Three strictly correlated electrons in a power-law cloud with a dome-shaped core

In continuous three-dimensional space, three electrons have a density ρ that is the sum of a part ∝ (1 − r²/4)³ for r < 2, holding 2, and a part ∝ (1 + r²/100)⁻⁴, holding 1. Pairs at distance d repel with w = exp(−d/5)/d. V is the least mean repulsion of any plan, a joint distribution of the 3 positions with density ρ.

Bounds on V are rounded outwards (lower ones down, upper ones up), and percentages come from the printed numbers unless stated otherwise.

A first bound uses only ∫r²ρ = 2·(12/11) + 1·100 = 1124/11. As Σ_{i<j} d² = 3Σ|r_i|² − |Σr_i|², the mean d² of the 3 pairs is at most 1·(1124/11) ≈ 102, and since w is falling and convex in d², V is at least 3 times w at that d²: V ≥ 0.039.

Upper bounds. The mean number N(r) within r is 1, 2 at r = 0.986, 1.74. Cut ρ into 1200 thin shells of equal weight, deal them into 400 equally likely configurations, optimize each one's angles and rotate it at random. Placing electrons at N(r) = t, 1 + t, 2 + t for 0 < t < 1 gives V ≤ 0.47457, the zigzag t, 2 − t, 2 + t gives 0.44662, and annealing the deal gives 0.44433 (3 s).

Lower bounds. Suppose w ≥ g = u(r) + u(r′) + Σ_{l≤L} K_l(r, r′) P_l(cos θ) at all radii and mutual angles θ, where each kernel K_l is positive semidefinite. Summed over all pairs and self-pairs, its term is a sum of squared multipole moments, which average at least those of ρ (zero for l > 0). So V ≥ 2∫ρu + ½∬ρρK₀ − ½Σ∫ρK_l(r, r). A semidefinite program finds g in 18 radial splines, and interval arithmetic checks it everywhere, lowering it slightly where needed. Gaps to the best plan are relative to its repulsion:
L | unknowns | V ≥ | gap | time | g at r = r′ = 1.2
0 | 171 | 0.41789 | 6.0% | 5 s | 0.258
1 | 342 | 0.44356 | 0.17% | 8 s | 0.376 + 0.122 cos θ
2 | 513 | no gain | 0.17% | 10 s | 0.376 + 0.122 cos θ
3 | 684 | no gain | 0.17% | 12 s | 0.375 + 0.121 cos θ
Terms of g under 0.0005 in size are left out.

So 0.44356 ≤ V ≤ 0.44433. What follows is uncertified. In the best plan, multipole fluctuations account for 31% of the unrounded gap (l = 0) and 9% (l = 1). The rest is any other l, w − g on the plan's pairs, and discretization.

The bound's derivative approximates the Kantorovich potential v = δV/δρ; a trap −v would balance the repulsion. The last three columns are averages over the best plan, for an electron at r and for the count within r:
r | N(r) | ρ | v − v(12) | outward force | distance to nearest neighbour | count's variance
0.52 | 0.20 | 0.32 | 0.842 | 0.23 | 1.9 | 0.16
0.79 | 0.61 | 0.24 | 0.776 | 0.25 | 1.9 | 0.24
0.94 | 0.90 | 0.19 | 0.737 | 0.25 | 1.9 | 0.09
1.1 | 1.24 | 0.13 | 0.695 | 0.26 | 1.9 | 0.27
1.2 | 1.43 | 0.10 | 0.669 | 0.26 | 1.9 | 0.34
1.4 | 1.75 | 0.053 | 0.616 | 0.27 | 2.1 | 0.19
3.4 | 2.10 | 0.00052 | 0.244 | 0.11 | 3.2 | 0.09
6.4 | 2.40 | 0.00021 | 0.0681 | 0.029 | 6.1 | 0.24
12 | 2.82 | 2.3×10⁻⁵ | 0 | 0.0043 | 12 | 0.15

How closely the rounded series for g follow w at r = r′ = 1.2:
θ | w | L = 1 | L = 2
15° | 2.998 | 0.494 | 0.494
30° | 1.422 | 0.482 | 0.482
45° | 0.906 | 0.462 | 0.462
60° | 0.656 | 0.437 | 0.437
75° | 0.511 | 0.408 | 0.408
90° | 0.420 | 0.376 | 0.376
105° | 0.359 | 0.344 | 0.344
120° | 0.317 | 0.315 | 0.315
150° | 0.271 | 0.270 | 0.270
180° | 0.258 | 0.254 | 0.254

Each program's dual is a relaxed pair distribution. In any plan 3 + 2⟨Σ_{i<j} P_l(cos θ)⟩ is a mean square, but these distributions need to keep it nonnegative only for l ≤ L:
l | L = 1 | L = 2 | plan
1 | 0.9 | 0.9 | 0.8
2 | 4 | 4 | 4
3 | 2.0 | 1.9 | 1.2
4 | 3 | 3 | 4
5 | 1.6 | 1.6 | 1.7
6 | 5 | 5 | 5

Some of the plan's configurations, as radii and angles from the outermost, with their repulsion before rounding:
3.9 at 0°, 1.6 at 137°, 0.40 at 59°: repulsion 0.531
5.9 at 0°, 1.3 at 128°, 0.60 at 58°: repulsion 0.455
8.0 at 0°, 1.2 at 119°, 0.73 at 64°: repulsion 0.404
11 at 0°, 1.1 at 108°, 0.84 at 73°: repulsion 0.375
19 at 0°, 0.99 at 95°, 0.94 at 85°: repulsion 0.355